Weighted Anderson clusters for the spin-(½, 1, ½, 1) Heisenberg ladder with columnar dimerization

Each cell n ∈ ℤ has spins aₙ, bₙ, cₙ and dₙ of lengths ½, 1, ½ and 1 (ħ = 1), and

H = Σₙ [aₙ·cₙ + bₙ·dₙ + 1.5 (cₙ·aₙ₊₁ + dₙ·bₙ₊₁) − 1.5 (aₙ·bₙ + cₙ·dₙ)].

Bound the ground-state energy per cell, e, by sharing each coupling among its copies in a finite cluster, equally and then optimally.

Gaps and percentage ranges come from the printed, rounded bounds, and the ranges are rounded outwards (lower ends down, upper ends up).

If the translates of K add up to H, then e is at least K's lowest level. All bounds are verified and rounded outwards. On the consecutive sites a₁, b₁, c₁, d₁, a₂, b₂ (written a₁…b₂), equal shares give

K = a₁·c₁ + b₁·d₁ + (3/2) (c₁·a₂ + d₁·b₂) − (3/4) (a₁·b₁ + a₂·b₂) − (3/2) c₁·d₁.

The sectors of K begin at −4.983 for total spin ½ (13 multiplets), −6.084 for 3/2 (17), −4.265 for 5/2 (12), −1.858 for 7/2 (5) and 1.625 for 9/2 (1). So e ≥ −6.084.

The lowest multiplet has ⟨a₁·b₁⟩ = 0.470 and ⟨a₂·b₂⟩ = 0.426. To first order, moving part of a negative coupling to a copy with a lower mean raises the level. Optimizing and rounding gives

K = a₁·c₁ + b₁·d₁ + 1.5 c₁·a₂ + 1.5 d₁·b₂ + 0.25 a₁·b₁ − 1.75 a₂·b₂ − 1.5 c₁·d₁.

The sectors of K begin at −5.969 for total spin ½, −6.064 for 3/2, −4.266 for 5/2, −1.846 for 7/2 and 1.625 for 9/2. So e ≥ −6.064.

Matrix-product states of bond dimension χ give e ≤ −5.264 (χ = 2), −5.607 (χ = 4), −5.701 (χ = 8), −5.731 (χ = 16), −5.740 (χ = 32) and −5.741 (χ = 48). For 11 of the 20 clusters tried, picked by their results, the table has the lower bound with equal shares, that level's total spin, and the bound with optimized shares. A gap is the distance to −5.741 as a fraction of |e| ≈ 5.741.

cluster | spins | states | equal shares | total spin | gap | optimized | gap | time
a₁…b₂ | 6 | 216 | −6.084 | 3/2 | 6.0% | −6.064 | 5.6% | 0.04 s
b₁…c₂ | 6 | 216 | −6.201 | ½ | 8.0% | −6.201 | 8.0% | 0.01 s
c₁…d₂ | 6 | 216 | −6.084 | 3/2 | 6.0% | −6.064 | 5.6% | 0.03 s
d₁…a₃ | 6 | 216 | −6.297 | ½ | 9.7% | −6.297 | 9.7% | 0.01 s
d₁…b₃ | 7 | 648 | −6.054 | ½ | 5.5% | −6.037 | 5.2% | 0.06 s
c₁…b₃ | 8 | 1296 | −6.041 | 0 | 5.2% | −6.001 | 4.5% | 0.09 s
c₁…c₃ | 9 | 2592 | −5.997 | ½ | 4.5% | −5.961 | 3.8% | 0.1 s
b₁…b₃ | 9 | 3888 | −5.965 | 1 | 3.9% | −5.884 | 2.5% | 0.2 s
a₁…b₃ | 10 | 7776 | −5.943 | 3/2 | 3.5% | −5.851 | 1.9% | 0.4 s
a₁…c₃ | 11 | 15552 | −5.951 | 1 | 3.7% | −5.851 | 1.9% | 1 s
c₁…a₄ | 11 | 15552 | −5.942 | 1 | 3.5% | −5.851 | 1.9% | 1 s

So −5.851 ≤ e ≤ −5.741. The lower bound comes from the row a₁…c₃, whose shares are listed below. Optimized, b₁…b₃ already beats the −5.942 of eleven spins with equal shares. The cluster d₁…a₃, which cuts b₁·d₁, c₁·a₂, c₁·d₁ on the left and a₃·c₃, d₂·b₃, a₃·b₃ on the right, leaves an optimized gap of 0.556, which is 1.7 times the 0.323 of a₁…b₂, which cuts c₀·a₁, d₀·b₁ on the left and a₂·c₂, b₂·d₂ on the right. On c₁…c₃ optimizing gains 0.036. With the rest kept equal, reweighting aₙ·cₙ alone recovers 38% of the unrounded gain; cₙ·aₙ₊₁ and dₙ·bₙ₊₁ alone, 22%; aₙ·bₙ and cₙ·dₙ alone, 10% (separate gains need not add up).

On a₁…c₃, the rounded shares below, listed from left to right, prove e ≥ −5.851. At the optimum, some state of the lowest level gives all copies of a term one mean. The means are uncertified.

term | copies' means at equal shares | new shares | common mean at the optimum | trial state
aₙ·cₙ | −0.32, −0.26, −0.42 | 0.36, 0.63, 0.01 | −0.312 | −0.302
bₙ·dₙ | −1.38, −1.10 | 0.3, 0.7 | −1.215 | −1.150
cₙ·aₙ₊₁ | −0.50, −0.49 | 1.05, 0.45 | −0.468 | −0.472
dₙ·bₙ₊₁ | −1.46, −1.65 | 1.06, 0.44 | −1.528 | −1.499
aₙ·bₙ | 0.47, 0.43, 0.42 | 0.1, −1.65, 0.05 | 0.447 | 0.444
cₙ·dₙ | 0.43, 0.43 | −0.69, −0.81 | 0.439 | 0.444

The classical energy is −4.625, so fluctuations deepen it by 24.1 to 26.6%. Linear spin-wave theory gives −5.6049, above [−5.851, −5.741].

With coupling J on aₙ·bₙ and cₙ·dₙ, the cluster a₁…b₂ has these rounded best shares. The upper bounds use χ ≤ 16.

J | equal-share bound | shares of aₙ·bₙ | e ≥ | e ≤
−0.375 | −5.249 | 0.2, −0.575 | −5.216 | −4.850
−0.75 | −5.490 | 0.25, −1 | −5.461 | −5.104
−2.25 | −6.748 | 0, −2.25 | −6.734 | −6.418
−3 | −7.444 | −0.25, −2.75 | −7.433 | −7.130